Flux 0 or π in the extended Hubbard model on a chain with triangles, pentagons and five sites per cell

Spin-½ electrons move on an infinite one-dimensional lattice with sites A, B, C, D and E in each cell. Each cell's bonds, with the far end's cell offset in brackets, are of four types:
  α: A–B, A–D, B–C, C–D
  β: A–C
  γ: D–E, B–E(1)
  δ: E–E(1)
Coordination numbers are 3 for A, B, C and D, and 4 for E.

  H = Σ_bonds [−t T_ij + V n_i n_j] + Σ_sites U d_i,

with T_ij = Σ_σ (c†_iσ c_jσ + h.c.), n_i = n_i↑ + n_i↓ and d_i = n_i↑ n_i↓. Here t = 1, V = 2 and U = 6. In a second model t has the opposite sign on A–C, in every cell. Which has the lower ground-state energy per site e, at n = 4/5, 1, 6/5, 8/5 and 9/5 electrons per site?

Bounds are rounded outwards (lower ones down, upper ones up). Gaps come from the printed numbers.

Only the product of signs around a ring matters. The mean diagonal element of the k-th power of the matrix −t_ij sums closed walks of k steps. For k = 2 to 5 it is 3.2, −2.4, 19.2 and −28 in the first model, and 3.2, 2.4, 19.2 and 20 in the second, so rings of three sites tell them apart.

Lower bounds come from Anderson's argument. In a symmetry-averaged state equivalent terms have equal means, so one cell of H − μ Σ n_i has the same mean as any cluster operator h with the same total coefficient for each type of term. That mean is at least the lowest level of h over all particle numbers, or the sum of these if several clusters share h. The equivalent sites are A ~ C and B ~ D. In the second model the symmetries may change signs of c, so within a type a hopping on a reversed bond counts with a minus sign. The coefficients are optimized on the sites A0 B0 C0 E1 (I) and B0 E0 D1 E1 (II), and then on A0 B0 C0 D0 E0 D1 E1 E2, there with T_ij and S_i·S_j allowed on further pairs (S_i the spin at i), in 9 s a point. Sites are named by position, so B1 is site B of cell 1. Upper bounds are from matrix-product states of bond dimension up to 56. The gap between the two is given relative to the energy that the upper bound gains over uncorrelated sites, filled at random so as to minimize just the on-site terms.

For the first model at n = 6/5, with sites numbered from 1 as listed, the coefficients on four sites, at μ = 12.21, round to
  h on I = −4(T_12 + T_23)/2 − T_13 − 0.23 T_24 + 12(d_1 + d_3)/2 + 11.14 d_2 + 1.27 d_4 + 8(n_1 n_2 + n_2 n_3)/2 + 2 n_1 n_3 + 2.61 n_2 n_4 − 24.42(n_1 + n_3)/2 − 22.14 n_2 − 3.95 n_4.
  h on II = −1.77(T_14 + T_34)/2 − T_24 + 0.86(d_1 + d_3)/2 + 1.25 d_2 + 3.48 d_4 + 1.39(n_1 n_4 + n_3 n_4)/2 + 2 n_2 n_4 − 2.28(n_1 + n_3)/2 − 2.5 n_2 − 5.76 n_4.
With 0, 1, 2, … electrons the lowest levels are about 0.00, −22.96, −36.83, −40.80, −41.744, −41.736, −41.58, −37.60, −26.17 on I; 0.00, −6.32, −9.84, −9.923, −9.923, −9.923, −9.923, −7.17, −1.93 on II. The proved minima give e ≥ [−41.7444 − 9.9235 + 12.21 × 6]/5 ≥ 4.318. A separate certificate, not shown, has less rounded coefficients, and its own minima over all particle numbers give 4.319.

For the second, the coefficients on four sites, at μ = 10.7, round to
  h on I = −4(T_12 + T_23)/2 + T_13 − 0.85 T_24 + 12(d_1 + d_3)/2 + 11.51 d_2 + 0.73 d_4 + 8(n_1 n_2 + n_2 n_3)/2 + 2 n_1 n_3 + 2.83 n_2 n_4 − 21.4(n_1 + n_3)/2 − 19.87 n_2 − 3.85 n_4.
  h on II = −1.15(T_14 + T_34)/2 − T_24 + 0.49(d_1 + d_3)/2 + 1.65 d_2 + 3.62 d_4 + 1.17(n_1 n_4 + n_3 n_4)/2 + 2 n_2 n_4 − 1.53(n_1 + n_3)/2 − 2.32 n_2 − 4.53 n_4.
The levels are about 0.00, −20.64, −31.61, −36.01, −36.581, −36.583, −36.581, −29.30, −14.68 on I; 0.00, −5.05, −7.315, −7.313, −7.322, −7.324, −7.329, −4.26, 1.68 on II. The proved minima give e ≥ [−36.5831 − 7.3292 + 10.7 × 6]/5 ≥ 4.057. A separate certificate with less rounded coefficients gives 4.058.

The table's other lower bounds, including all those on 8 sites, come from separate certificates that are not shown. Unless stated otherwise, what follows uses the better lower bound in each row.
n | model | lower bound, 4 sites | lower bound, 8 sites | upper bound | uncorrelated sites | gap
4/5 | first | 0.423 | 0.800 | 0.861 | 2.048 | 5.1%
4/5 | second | 0.589 | 0.966 | 1.035 | 2.048 | 6.8%
1 | first | 2.056 | 2.446 | 2.504 | 3.200 | 8.3%
1 | second | 2.040 | 2.463 | 2.524 | 3.200 | 9.0%
6/5 | first | 4.319 | 4.609 | 4.681 | 5.808 | 6.4%
6/5 | second | 4.058 | 4.497 | 4.570 | 5.808 | 5.9%
8/5 | first | 10.425 | 10.693 | 10.756 | 11.792 | 6.1%
8/5 | second | 10.193 | 10.453 | 10.514 | 11.792 | 4.8%
9/5 | first | 14.293 | 14.410 | 14.455 | 15.168 | 6.3%
9/5 | second | 14.233 | 14.360 | 14.403 | 15.168 | 5.6%

The second energy minus the first lies, at
  n = 4/5: between 0.966 − 0.861 = 0.105 and 1.035 − 0.800 = 0.235, so the first model is lower.
  n = 1: between 2.463 − 2.504 = −0.041 and 2.524 − 2.446 = 0.078, so these bounds do not decide. The trial energies differ by 0.02.
  n = 6/5: between 4.497 − 4.681 = −0.184 and 4.570 − 4.609 = −0.039, so the second model is lower.
  n = 8/5: between 10.453 − 10.756 = −0.303 and 10.514 − 10.693 = −0.179, so the second model is lower.
  n = 9/5: between 14.360 − 14.455 = −0.095 and 14.403 − 14.410 = −0.007, so the second model is lower.
The 4-site bounds decide none of these. By continuity the two energies cross between n = 4/5 and 6/5.